Proving Temple's hypothesis for ¹A₁, ³A₁ and ³B₂ in LiHeH₂⁵⁺ (square, R = 1.25 bohr)

Two electrons move in the continuum around fixed nuclei: Li, H(1), He and H(2) go round a square of side R, where R = 1.25. In atomic units Ĥ = h₁ + h₂ + 1/r₁₂, with h = −∇²/2 − 3/r_Li − 1/r_H(1) − 2/r_He − 1/r_H(2). Energies omit the nuclear repulsion, 2·2/1.25 + 2·3/1.25 + 1/1.7678 + 6/1.7678 ≈ 11.960. The point group is C2v, with Li at (0, 0, 0.76), H(1) at (0, 0.88, −0.13), He at (0, 0, −1.01) and H(2) at (0, −0.88, −0.13). In each of the sectors ¹A₁ (totally symmetric), ³A₁ and ³B₂ (transforming like y), the levels are E₀ ≤ E₁ ≤ …, with each multiplet counted once. How much repulsion must a bound on E₁ keep for Temple's inequality to bound E₀?

Bounds are rounded outwards (lower ones and ρ down, upper ones up). Gaps and widths come from the printed numbers, and the gaps are rounded up.

For a normalized ψ of K symmetrized correlated Gaussians, λ = ⟨Ĥ⟩ is an upper bound and r = (Ĥ − λ)ψ is the residual. If λ < ρ ≤ E₁, then (Ĥ − E₀)(Ĥ − ρ) ≥ 0, which gives Temple's E₀ ≥ λ − ‖r‖²/(ρ − λ). Even with half its kinetic energy, h is certified to stay above −13.1. So with T the electrons' kinetic energy and any s > 0, Ĥ + c ≥ (T + s)/2 for c = 26.2 + s/2. Dividing the product by Ĥ + c discounts the residual's short wavelengths, and gives the weighted bound E₀ ≥ λ − μ(ρ + c)/(ρ − λ) for a certified μ ≥ 2⟨r|(T + s)⁻¹|r⟩. Both norms are rounded up far enough to cover the rounding of λ.

The states of h below −1.13 are counted by the eigenvalues above 1 of its Birman–Schwinger kernel. Expanding that in 2024 Sturmians, with a bound on the rest, shows that eigenvalue number 30 is at most 0.983, so there are only 29: 12×a₁ + 7×b₂ + 7×b₁ + 3×a₂. Gaussian orbitals |i⟩ approximate those, and 5×a₁ + 2×b₂ + 2×b₁ + a₂ more, marked °, allow for correlation. Bounds on their residuals prove h ≥ Σ eᵢ|i⟩⟨i| − 1.13(1 − P), where P projects on all 39. These are the main ones used below, with their radius about the centre of charge, their mean inverse distance from each kind of centre (which shows where they sit) and their e:

orbital | √⟨r²⟩ | ⟨1/r_Li⟩ | ⟨1/r_H(1)⟩ | ⟨1/r_He⟩ | e
1a₁ | 0.887 | 2.88 | 0.85 | 0.62 | −7.316
2a₁ | 1.10 | 0.86 | 0.91 | 1.86 | −5.420
1b₂ | 1.25 | 0.85 | 1.14 | 0.73 | −4.117
3a₁ | 1.3 | 0.96 | 0.94 | 1.24 | −3.540
4a₁ | 1.9 | 0.85 | 0.60 | 0.50 | −2.955
2b₂ | 1.7 | 0.74 | 0.69 | 0.68 | −2.683
5a₁ | 2.2 | 0.60 | 0.56 | 0.64 | −2.405
3b₂ | 2.6 | 0.48 | 0.55 | 0.44 | −2.055
7a₁ | 2.9 | 0.48 | 0.44 | 0.55 | −1.751
4b₂ | 2.5 | 0.50 | 0.51 | 0.51 | −1.660
5b₂ | 3.4 | 0.41 | 0.39 | 0.39 | −1.488
13a₁° | 2.2 | 1.01 | 0.70 | 1.39 | −0.957
14a₁° | 1.7 | 1.31 | 0.79 | 1.22 | −0.904
9b₂° | 2.3 | 0.95 | 0.70 | 0.76 | −0.651
17a₁° | 2.2 | 1.76 | 0.69 | 0.92 | −0.382

Without repulsion a configuration has its bare energy, the sum of its e. A state with an electron outside P is only known to lie above −7.316 − 1.13 = −8.446, a ceiling on every bound from these orbitals. Bazley's projection restores part of the repulsion: by Cauchy–Schwarz, 1/r₁₂ is at least the operator that is (Q r₁₂ Q)⁻¹ on a set Q of configurations and 0 elsewhere, so that replacement lowers every level. A bound is set either by an eigenvalue of the matrix inside Q or by something left outside. Q starts from the lowest two configurations. Each later step adds the lowest one outside if that holds the bound down, and otherwise the one that gains most at that step. The first few give a certificate: with their bare energies D on a diagonal and a rounded matrix M ≥ Q r₁₂ Q, completing squares in D + M⁻¹ − x leaves as many negative ones as there are eigenvalues below x. That is done with the exact M⁻¹ and shown rounded, without terms under 0.0005, and rounding M and x can leave it a little below the table's row for the same configurations. The conclusions use each table's last row, and not these short certificates. Each table also shows how far below λ the two bounds on E₀ fall with that ρ, rounded up.

¹A₁ has 17·18/2 (a₁⊗a₁) + 9·10/2 (b₂⊗b₂) + 9·10/2 (b₁⊗b₁) + 4·5/2 (a₂⊗a₂) = 253 configurations. With K = 256 (82 s), λ = −13.0378060, ‖r‖² = 0.340, s = 5, c = 28.7 and μ = 5.47×10⁻⁶.

added to Q | its bare energy | ρ set by | ρ | ρ − λ | Temple gap | weighted gap
nothing |  | 1a₁ 2a₁ | −12.736 | 0.3018060 | 1.13 | 0.0002894
(1a₁)² | −7.316 − 7.316 = −14.632 | 1a₁ 2a₁ | −12.736 | 0.3018060 | 1.13 | 0.0002894
1a₁ 2a₁ | −7.316 − 5.420 = −12.736 | Q's matrix | −12.016 | 1.0218060 | 0.333 | 0.0000894
1a₁ 3a₁ | −7.316 − 3.540 = −10.856 | Q's matrix | −11.982 | 1.0558060 | 0.323 | 0.0000867
1a₁ 5a₁ | −7.316 − 2.405 = −9.721 | Q's matrix | −11.971 | 1.0668060 | 0.319 | 0.0000858
1a₁ 17a₁° | −7.316 − 0.382 = −7.698 | Q's matrix | −11.963 | 1.0748060 | 0.317 | 0.0000852
(2a₁)² | −5.420 − 5.420 = −10.840 | Q's matrix | −11.959 | 1.0788060 | 0.316 | 0.0000849
all 253 |  | Q's matrix | −11.899 | 1.1388060 | 0.299 | 0.0000807

Dropping the repulsion already gives ρ > λ. For the first three, with x = −11.984:

rows of M | rows of M⁻¹, to four decimals | diagonal of D + M⁻¹ − x
0.774  −0.213  −0.085 | 1.3669  0.2219  0.1255 | −1.2811
−0.213  1.504  −0.340 | 0.2219  0.7362  0.1763 | −0.0158
−0.085  −0.340  1.527 | 0.1255  0.1763  0.7011 | 1.8291

The quadratic form is about 1.829(v₃ + 0.069v₁ + 0.096v₂)² − 1.290(v₁ − 0.163v₂)² + 0.0013v₂². Outside Q nothing is below (2a₁)² at −10.840, so E₁ ≥ −11.984, against the table's −11.982.

³A₁ has 17·16/2 (a₁⊗a₁) + 9·8/2 (b₂⊗b₂) + 9·8/2 (b₁⊗b₁) + 4·3/2 (a₂⊗a₂) = 214 configurations. With K = 256 (85 s), λ = −12.0713576, ‖r‖² = 0.345, s = 5, c = 28.7 and μ = 6.27×10⁻⁶.

added to Q | its bare energy | ρ set by | ρ | ρ − λ | Temple gap | weighted gap
nothing |  | 1a₁ 3a₁ | −10.856 | 1.2153576 | 0.284 | 0.0000921
1a₁ 2a₁ | −7.316 − 5.420 = −12.736 | 1a₁ 3a₁ | −10.856 | 1.2153576 | 0.284 | 0.0000921
1a₁ 3a₁ | −7.316 − 3.540 = −10.856 | 1a₁ 4a₁ | −10.271 | 1.8003576 | 0.192 | 0.0000642
1a₁ 4a₁ | −7.316 − 2.955 = −10.271 | Q's matrix | −10.211 | 1.8603576 | 0.186 | 0.0000624
1a₁ 7a₁ | −7.316 − 1.751 = −9.067 | Q's matrix | −10.203 | 1.8683576 | 0.185 | 0.0000621
1a₁ 13a₁° | −7.316 − 0.957 = −8.273 | Q's matrix | −10.196 | 1.8753576 | 0.184 | 0.0000619
1a₁ 14a₁° | −7.316 − 0.904 = −8.220 | Q's matrix | −10.188 | 1.8833576 | 0.184 | 0.0000617
all 214 |  | Q's matrix | −10.150 | 1.9213576 | 0.180 | 0.0000606

Dropping the repulsion already gives ρ > λ. For the first three, with x = −10.212:

rows of M | rows of M⁻¹, to four decimals | diagonal of D + M⁻¹ − x
1.652  −0.250  −0.112 | 0.6231  0.0985  0.0430 | −1.9009
−0.250  1.600  −0.041 | 0.0985  0.6409  0.0217 | −0.0031
−0.112  −0.041  1.716 | 0.0430  0.0217  0.5861 | 0.5271

The quadratic form is about −1.901(v₁ − 0.052v₂ − 0.023v₃)² + 0.528(v₃ + 0.045v₂)² + 0.0010v₂². Outside Q nothing is below 1a₁ 5a₁ at −9.721, so E₁ ≥ −10.212, against the table's −10.211.

³B₂ has 17·9 (a₁⊗b₂) + 9·4 (b₁⊗a₂) = 189 configurations. With K = 256 (70 s), λ = −10.677755, ‖r‖² = 0.256, s = 5, c = 28.7 and μ = 1.12×10⁻⁵.

added to Q | its bare energy | ρ set by | ρ | ρ − λ | Temple gap | weighted gap
nothing |  | 1a₁ 2b₂ | −9.999 | 0.678755 | 0.378 | 0.000309
1a₁ 1b₂ | −7.316 − 4.117 = −11.433 | 1a₁ 2b₂ | −9.999 | 0.678755 | 0.378 | 0.000309
1a₁ 2b₂ | −7.316 − 2.683 = −9.999 | 2a₁ 1b₂ | −9.537 | 1.140755 | 0.225 | 0.000189
2a₁ 1b₂ | −5.420 − 4.117 = −9.537 | Q's matrix | −9.431 | 1.246755 | 0.206 | 0.000174
1a₁ 5b₂ | −7.316 − 1.488 = −8.804 | Q's matrix | −9.420 | 1.257755 | 0.204 | 0.000172
1a₁ 9b₂° | −7.316 − 0.651 = −7.967 | Q's matrix | −9.410 | 1.267755 | 0.202 | 0.000171
1a₁ 4b₂ | −7.316 − 1.660 = −8.976 | Q's matrix | −9.403 | 1.274755 | 0.201 | 0.000170
all 189 |  | Q's matrix | −9.379 | 1.298755 | 0.198 | 0.000167

Dropping the repulsion already gives ρ > λ. For the first three, with x = −9.432:

rows of M | rows of M⁻¹, to four decimals | diagonal of D + M⁻¹ − x
1.484  −0.209  −0.050 | 0.6859  0.0801  0.0233 | −1.3151
−0.209  1.804  −0.051 | 0.0801  0.5642  0.0199 | −0.0028
−0.050  −0.051  1.645 | 0.0233  0.0199  0.6092 | 0.5042

The quadratic form is about −1.315(v₁ − 0.061v₂ − 0.018v₃)² + 0.505(v₃ + 0.042v₂)² + 0.0011v₂². Outside Q nothing is below 1a₁ 3b₂ at −9.371, so E₁ ≥ −9.432, against the table's −9.431.

Below, E₀ is enclosed by λ and the smallest gap. Separate Ritz calculations bound E₁ from above. The width of E₀'s enclosure is given relative to the ionization energy (the ion's ground energy, from a separate trial function, less this level's upper bound: −7.313 + 13.037 = 5.724 for ¹A₁, −7.313 + 12.071 = 4.758 for ³A₁, −7.313 + 10.677 = 3.364 for ³B₂).

sector | leading configurations of E₀ → E₁ (uncertified) | E₀ | width | E₁ | E₁ − E₀
¹A₁ | (1a₁)² (91%) → 1a₁ 2a₁ (90%) | [−13.0378867, −13.0378060] | 0.0014% | [−11.899, −11.840] | [1.138, 1.198]
³A₁ | 1a₁ 2a₁ (99%) → 1a₁ 3a₁ (98%) | [−12.0714182, −12.0713576] | 0.0013% | [−10.15, −10.124] | [1.921, 1.948]
³B₂ | 1a₁ 1b₂ (98%) → 1a₁ 2b₂ (95%) | [−10.677922, −10.677755] | 0.0050% | [−9.379, −9.358] | [1.298, 1.320]

The second Ritz value of ψ's Gaussians, −10.117 in ³A₁ and −9.348 in ³B₂, is above E₁ and would be a false ρ. The lowest triplet is ³A₁, as the same methods give ³B₂ ≥ −10.677922, ³B₁ ≥ −10.135 and ³A₂ ≥ −9.064.